Local energies for the Bose–Hubbard model on two squares that share a corner

The bonds ⟨ij⟩ are 1–2, 1–3, 2–4, 3–4, 4–5, 4–6, 5–7, 6–7. N bosons have H = −Σ t(bᵢ†bⱼ + bⱼ†bᵢ) + Σ U nᵢ(nᵢ − 1)/2. Enclose the lowest eigenvalue E₀ for
  (a) N = 2; t = 1; U = 12
  (b) N = 2; t = 1; U = 20

Bounds are rounded outwards (lower ones down, upper ones up). Percentages come from the rounded numbers as printed.

(a) Use the symmetric wavefunction ψ of the N positions, labelled by the sites' occupations. A hop from a site with n bosons then carries a factor n. No off-diagonal element is positive, so by Perron–Frobenius some ground state is nonnegative and has every symmetry. Up to the site permutations (1 7)(2 5 3 6) and (2 3), the amplitudes (with their weights) are ψ₁ on 2000000 (2), ψ₂ on 1100000 (8), ψ₃ on 1001000 (4), ψ₄ on 1000100 (8), ψ₅ on 1000001 (2), ψ₆ on 0200000 (4), ψ₇ on 0110000 (4), ψ₈ on 0101000 (8), ψ₉ on 0100100 (8), ψ₁₀ on 0002000 (1). The weight w counts the configurations that share an amplitude, times N!/Π nᵢ!. H is symmetric for the squared norm Σ wψ², and ⟨H⟩ = Σ wψ(Hψ)/Σ wψ². On the amplitudes, H acts as
  (Hψ)₁ = 12ψ₁ − 4ψ₂
  (Hψ)₂ = −ψ₁ − ψ₃ − ψ₆ − ψ₇
  (Hψ)₃ = −2ψ₂ − 2ψ₄ − 2ψ₈
  (Hψ)₄ = −ψ₃ − ψ₅ − 2ψ₉
  (Hψ)₅ = −4ψ₄
  (Hψ)₆ = −2ψ₂ + 12ψ₆ − 2ψ₈
  (Hψ)₇ = −2ψ₂ − 2ψ₈
  (Hψ)₈ = −ψ₃ − ψ₆ − ψ₇ − 2ψ₉ − ψ₁₀
  (Hψ)₉ = −2ψ₄ − 2ψ₈
  (Hψ)₁₀ = −8ψ₈ + 12ψ₁₀
The row sums are 8, −4, −6, −4, −4, 8, −4, −6, −4, 4, so E₀ ≥ −6 (Gershgorin).

For any positive ψ, the lowest level is a weighted average of the entry-by-entry ratios Hψ/ψ, as the overlap of ψ with that nonnegative ground state shows. So the least ratio is a lower bound (Barta), while ⟨H⟩ is an upper bound. ψ = (1, 3, 6, 4, 4, 1, 4, 5, 4, 3) gives Hψ = (0, −12, −24, −18, −16, −4, −16, −22, −18, −4), with ratios of about 0, −4, −4, −4.5, −4, −4, −4, −4.4, −4.5, −1.33. The least gives E₀ ≥ −9/2 = −4.5, and ⟨H⟩ = (−288 − 576 − 576 − 128 − 16 − 256 − 880 − 576 − 12)/(2 + 72 + 144 + 128 + 32 + 4 + 64 + 200 + 128 + 9) = −3308/783 ≤ −4.2247.

ψ = (2, 8, 17, 13, 12, 3, 11, 15, 13, 8) gives Hψ = (−8, −33, −72, −55, −52, −10, −46, −65, −56, −24), with ratios of about −4, −4.125, −4.24, −4.23, −4.33, −3.33, −4.18, −4.33, −4.31, −3. The least gives E₀ ≥ −13/3 ≥ −4.3334, and ⟨H⟩ = (−32 − 2112 − 4896 − 5720 − 1248 − 120 − 2024 − 7800 − 5824 − 192)/(8 + 512 + 1156 + 1352 + 288 + 36 + 484 + 1800 + 1352 + 64) = −7492/1763 ≤ −4.2495.

Hence −4.3334 ≤ E₀ ≤ −4.2495, a gap of 2.0% of the trial energy's depth below the best unsymmetrized configuration (at 0). Numerically (uncertified) E₀ ≈ −4.2518, so the lower bound has 97% of the slack.

(b) Now
  (Hψ)₁ = 20ψ₁ − 4ψ₂
  (Hψ)₂ = −ψ₁ − ψ₃ − ψ₆ − ψ₇
  (Hψ)₃ = −2ψ₂ − 2ψ₄ − 2ψ₈
  (Hψ)₄ = −ψ₃ − ψ₅ − 2ψ₉
  (Hψ)₅ = −4ψ₄
  (Hψ)₆ = −2ψ₂ + 20ψ₆ − 2ψ₈
  (Hψ)₇ = −2ψ₂ − 2ψ₈
  (Hψ)₈ = −ψ₃ − ψ₆ − ψ₇ − 2ψ₉ − ψ₁₀
  (Hψ)₉ = −2ψ₄ − 2ψ₈
  (Hψ)₁₀ = −8ψ₈ + 20ψ₁₀
The row sums are 16, −4, −6, −4, −4, 16, −4, −6, −4, 12, so E₀ ≥ −6.

ψ = (1, 3, 6, 4, 4, 1, 4, 5, 4, 2) gives Hψ = (8, −12, −24, −18, −16, 4, −16, −21, −18, 0), with ratios 8, −4, −4, −4.5, −4, 4, −4, −4.2, −4.5, 0. The least gives E₀ ≥ −9/2 = −4.5, and ⟨H⟩ = (16 − 288 − 576 − 576 − 128 + 16 − 256 − 840 − 576)/(2 + 72 + 144 + 128 + 32 + 4 + 64 + 200 + 128 + 4) = −1604/389 ≤ −4.1233.

ψ = (1, 4, 9, 7, 7, 1, 6, 8, 7, 3) gives Hψ = (4, −17, −38, −30, −28, −4, −24, −33, −30, −4), with ratios of about 4, −4.25, −4.22, −4.29, −4, −4, −4, −4.125, −4.29, −1.33. The least gives E₀ ≥ −30/7 ≥ −4.2858, and ⟨H⟩ = (8 − 544 − 1368 − 1680 − 392 − 16 − 576 − 2112 − 1680 − 12)/(2 + 128 + 324 + 392 + 98 + 4 + 144 + 512 + 392 + 9) = −8372/2005 ≤ −4.1755.

Hence −4.2858 ≤ E₀ ≤ −4.1755, a gap of 2.6% of the trial energy's depth below the best unsymmetrized configuration (at 0). Numerically E₀ ≈ −4.1829, so the lower bound has 93% of the slack.